Band bottom of a hexagonal array of antidots with plane group p6mm

A particle in the infinite continuum has H = −∇²/(4π²) + V. The cell is spanned by two unit vectors 120° apart. With centres in fractional coordinates, V = 2.5 in discs of radius 0.15 centred at (0.2, 0.4), (0.2, 0.8), (0.4, 0.2), (0.6, 0.8), (0.8, 0.2) and (0.8, 0.6); and V = 0 elsewhere. Bound its least energy E₀.

Bounds are rounded outwards (lower ones down, upper ones up), and each term in a sum's upper bound is rounded up. Percentage widths come from the printed numbers.

The discs fill f = 6×π×0.15²/(√3/2) ≈ 0.4897 of the cell. So ⟨V⟩ ≈ 1.2243, its variance is σ² ≈ 1.562, and 0 ≤ E₀ ≤ 1.225. Wave vectors are listed in the reciprocal basis, so exp(2πi G·r) is periodic for integers G = (h, j), and |G|² = (4/3)[h² + hj + j²]. The ground state is periodic, and every wave but the constant has kinetic energy t = |G|² ≥ 4/3. Temple's bound is ⟨V⟩ − σ²/(4/3 − ⟨V⟩) ≥ −13.2, no better than min V. Capping all those t at 4/3 lowers H to 4/3 + V minus 4/3 times the projector on the constant. So E is a lower bound if 4/3 + V − E is positive, with harmonic mean at least 4/3. At E = 0.487 that mean is 1/(0.4897/(4/3 + 2.013) + 0.5103/(4/3 − 0.487)) ≈ 1.3346.

The Fourier coefficients are V(G) = V f F S, where F = 2J₁(x)/x at x = 2π|G| × radius, and S is the mean of exp(−2πi G·r) over the centres. Let w sum |V(G)|² over a set of equivalent G, so that by Parseval the w total σ². Off the constant, H ≥ t, so by the Schur complement any E below 4/3 with Σ w/(t − E) ≤ ⟨V⟩ − E is a lower bound. Try E = 0.936, with F and w calculated from unrounded values:

G | count | t | x | F | S | w | w/(t − 0.936) ≤
(1, 0) | 6 | 4/3 | 1.09 | 0.859 | −0.064 | 0.0269 | 0.0678
(1, 1) | 6 | 4 | 1.88 | 0.617 | −0.206 | 0.1453 | 0.0475
(2, 0) | 6 | 16/3 | 2.18 | 0.514 | −0.436 | 0.4521 | 0.1029
(2, 1) | 12 | 28/3 | 2.88 | 0.266 | 0.539 | 0.3697 | 0.0441
(3, 0) | 6 | 12 | 3.26 | 0.144 | −0.436 | 0.0355 | 0.0033
(2, 2) | 6 | 16 | 3.77 | 0.013 | 0.539 | 0.000463 | 0.0001
(3, 1) | 12 | 52/3 | 3.92 | −0.019 | −0.206 | 0.000266 | 0.0001
(4, 0) | 6 | 64/3 | 4.35 | −0.087 | −0.064 | 0.000274 | 0.0001

The remaining 0.531, or 34% of σ², has t ≥ 76/3 and adds at most 0.0218. The total, 0.2877, is under ⟨V⟩ − E ≥ 0.2883, so E₀ ≥ 0.936, which beats 0.487.

Now keep all waves below t = Λ, and write [g] for a function's matrix in them. Schur's bound subtracts ([V²] − [V]²)/(Λ − E) from [V]. Capping the kinetic energy at Λ replaces [V] by [1/(Λ + V − E)]⁻¹ − Λ + E, since a positive g is at least [1/g]⁻¹. Either way, E is a lower bound if t plus that matrix has no eigenvalue below E.

waves | Λ | Ritz (upper) | Schur | capped | width/(⟨V⟩ − E₀) | time
1 | 4/3 | 1.23 | 0.02 | 0.48 | 357% | 2 ms
7 | 4 | 1.19 | 0.73 | 0.85 | 162% | 2 ms
19 | 28/3 | 1.044 | 0.965 | 0.973 | 34% | 3 ms
73 | 28 | 1.021 | 1.005 | 1.005 | 7.6% | 7 ms
199 | 76 | 1.0154 | 1.0123 | 1.0124 | 1.4% | 41 ms
595 | 676/3 | 1.01442 | 1.01386 | 1.01386 | 0.27% | 0.5 s

So 1.01386 ≤ E₀ ≤ 1.01442. The table's percentages take ⟨V⟩ − E₀ as 0.20988. From 73 waves on, the width falls about as Λ^−1.6. The Ritz state has kinetic energy 0.23, and 31% of its weight in the discs, which fill 49%.

Second-order perturbation theory has Σw/t ≈ 0.0202 + 0.0363 + 0.0848 + 0.0396 + 0.0030 + 3×10⁻⁵ + 2×10⁻⁵ + 1×10⁻⁵, plus at most 0.0210. Its energy, in [1.019, 1.041], is provably too high.

At other strengths:

V scaled by | ⟨V⟩ | capped, one wave | E₀ from 199 waves
−1 | −1.224 | −1.988 | [−1.4057, −1.4023]
0.25 | 0.306 | 0.237 | [0.2936, 0.2939]
1 | 1.224 | 0.487 | [1.0124, 1.0154]
4 | 4.897 | 0.608 | [1.966, 1.982]